Casimir bounds for a Heisenberg magnet on a graph of six sites and seven bonds

Site i has spin sᵢ and spin vector Sᵢ (ħ = 1). Enclose the lowest eigenvalue E₀ of
  (a) H = S₁·S₂ + S₁·S₃ + S₂·S₃ + S₂·S₄ + S₃·S₅ + S₄·S₅ + S₄·S₆, with spin 2 on sites 1, 2, 3 and 4; 1 on site 5; 3/2 on site 6
  (b) H = S₁·S₂ + S₁·S₃ + S₂·S₃ + S₂·S₄ + S₃·S₅ + S₄·S₅ + S₄·S₆, with spin 5/2 on sites 1 and 5; 1/2 on sites 2, 3, 4 and 6
  (c) H = S₁·S₂ + S₁·S₃ + S₂·S₃ + S₂·S₄ + S₃·S₅ + S₄·S₅ + S₄·S₆, with all spins 1/2

Bounds are rounded outwards (lower ones down, upper ones up). Percentages come from the rounded numbers as printed.

(a) Giving each term its own lowest eigenvalue, E₀ ≥ −69/2. Larger blocks can do better, and the addition of angular momenta solves some of them.

If the spins of two groups of sites add up to p ≥ q, the scalar product of their spin vectors is at least −q(p + 1). Allowing stars (a site with some of its neighbours), write H as the sum of the left sides in
  (1/2)S₄·S₆ ≥ −(1/2)·(3/2)·3 = −9/4
  (1/2)S₁·(S₂ + S₃) ≥ −(1/2)·2·5 = −5
  (1/2)S₂·(S₁ + S₃ + S₄) ≥ −(1/2)·2·7 = −7
  (1/2)S₃·(S₁ + S₂ + S₅) ≥ −(1/2)·2·6 = −6
  (1/2)S₄·(S₂ + S₅ + S₆) ≥ −(1/2)·2·(11/2) = −11/2
  (1/2)S₅·(S₃ + S₄) ≥ −(1/2)·1·5 = −5/2
The shared terms add up: 1/2 + 1/2 = 1 for S₄·S₆, S₁·S₂, S₁·S₃, S₂·S₃, S₂·S₄, S₃·S₅, S₄·S₅. So E₀ ≥ −113/4 = −28.25.

Over all pairs of a group with total spin S, Σ Sᵢ·Sⱼ = [S(S+1) − Σ sᵢ(sᵢ+1)]/2. Allowing fully connected groups, write H as the sum of the left sides in
  S₃·S₅ ≥ −1·3 = −3
  S₄·(S₂ + S₅ + S₆) ≥ −2·(11/2) = −11
  S₁·S₂ + S₁·S₃ + S₂·S₃ ≥ (0 − 3·6)/2 = −9
So E₀ ≥ −23. Allowing bipartite blocks (two groups with every bond between them) gains nothing.

For an upper bound, take the state with
  S₃ + S₄ (spin 4) and S₂ + S₅ + S₆ (spin 9/2) coupled to spin 1/2 up, with scalar product −22 and ⟨S₂ᶻ⟩ = 22/27, ⟨S₃ᶻ⟩ = ⟨S₄ᶻ⟩ = −2/3, ⟨S₅ᶻ⟩ = 11/27, ⟨S₆ᶻ⟩ = 11/18
  S₁ᶻ = −2
In a group of sites at its largest spin p, Sᵢ acts as sᵢ/p times the group's spin, and an inner bond gives sᵢsⱼ. The moments follow from a rule: if spins p and q are coupled to total spin S with Sᶻ = S, the first has the mean z component [S(S+1) + p(p+1) − q(q+1)]/(2S + 2). A bond between separate factors of the state gives ⟨Sᵢᶻ⟩⟨Sⱼᶻ⟩. This gives ⟨H⟩ = (−2)·(22/27) + (−2)·(−2/3) − 44/9 − 44/9 − 22/9 − 22/9 − 11/3 = −503/27 ≤ −18.6296.

Hence −23 ≤ E₀ ≤ −18.6296, a gap of 23% of the trial energy's depth below the spectrum's mean (at 0). Numerically (uncertified) E₀ ≈ −21.0540, so the upper bound has 55% of the slack.

(b) Term by term, E₀ ≥ −37/4.

Allowing stars, write H as the sum of the left sides in
  S₁·S₂ ≥ −(1/2)·(7/2) = −7/4
  S₃·(S₁ + S₂ + S₅) ≥ −(1/2)·(13/2) = −13/4
  S₄·(S₂ + S₅ + S₆) ≥ −(1/2)·(9/2) = −9/4
So E₀ ≥ −29/4 = −7.25. Allowing fully connected groups gains nothing. Allowing bipartite blocks gains nothing.

For an upper bound, take the state with
  S₂ and S₁ coupled to spin 2 up, with scalar product −7/4 and ⟨S₁ᶻ⟩ = 7/3, ⟨S₂ᶻ⟩ = −1/3
  S₅ + S₆ (spin 3) and S₃ + S₄ (spin 1) coupled to spin 2 up, with scalar product −4 and ⟨S₃ᶻ⟩ = ⟨S₄ᶻ⟩ = −1/3, ⟨S₅ᶻ⟩ = 20/9, ⟨S₆ᶻ⟩ = 4/9
This gives ⟨H⟩ = −7/4 + (7/3)·(−1/3) + (−1/3)·(−1/3) + (−1/3)·(−1/3) − 5/3 − 5/3 − 1/3 = −215/36 ≤ −5.9722.

Hence −7.25 ≤ E₀ ≤ −5.9722, a gap of 21% of the trial energy's depth below the spectrum's mean (at 0). Numerically E₀ ≈ −6.3753, so the lower bound has 68% of the slack.

(c) Term by term, E₀ ≥ −21/4.

Allowing stars, write H as the sum of the left sides in
  S₁·S₂ ≥ −(1/2)·(3/2) = −3/4
  S₃·(S₁ + S₂ + S₅) ≥ −(1/2)·(5/2) = −5/4
  S₄·(S₂ + S₅ + S₆) ≥ −5/4
So E₀ ≥ −13/4 = −3.25.

Allowing fully connected groups, write H as the sum of the left sides in
  S₃·S₅ ≥ −3/4
  S₄·(S₂ + S₅ + S₆) ≥ −5/4
  S₁·S₂ + S₁·S₃ + S₂·S₃ ≥ (3/4 − 3·(3/4))/2 = −3/4
So E₀ ≥ −11/4 = −2.75. Allowing bipartite blocks gains nothing.

For an upper bound, take 4a − 2b − c, where a = (1,2)(3,5)(4,6), b = (1,6)(2,3)(4,5), c = (1,5)(2,6)(3,4) are products of singlets (↑↓ − ↓↑)/√2. Between two of them, Sᵢ·Sⱼ is −3/4 or 3/4 times the overlap if their bonds link i to j in an odd or even number of steps, and otherwise 0. So
  ⟨a|H|a⟩ = (3/4)(−1 − 1 − 1) = −9/4
  ⟨a|b⟩ = −1/4, ⟨a|H|b⟩ = (−3/16)(−1 + 1 − 1 − 1 − 1 − 1 − 1) = 15/16
  ⟨a|c⟩ = 1/4, ⟨a|H|c⟩ = (3/16)(−1 + 1 − 1 + 1 − 1 + 1 − 1) = −3/16
  ⟨b|H|b⟩ = (3/4)(−1 − 1) = −3/2
  ⟨b|c⟩ = −1/4, ⟨b|H|c⟩ = (−3/16)(1 − 1 − 1 + 1 + 1 − 1 − 1) = 3/16
  ⟨c|H|c⟩ = (3/4)(0) = 0
and ⟨H⟩ = [16·(−9/4) − 16·(15/16) − 8·(−3/16) + 4·(−3/2) + 4·(3/16)]/[16 − 16·(−1/4) − 8·(1/4) + 4 + 4·(−1/4) + 1] = −219/88 ≤ −2.4886.

Hence −2.75 ≤ E₀ ≤ −2.4886, a gap of 11% of the trial energy's depth below the spectrum's mean (at 0). Numerically E₀ ≈ −2.4999, so the lower bound has 96% of the slack.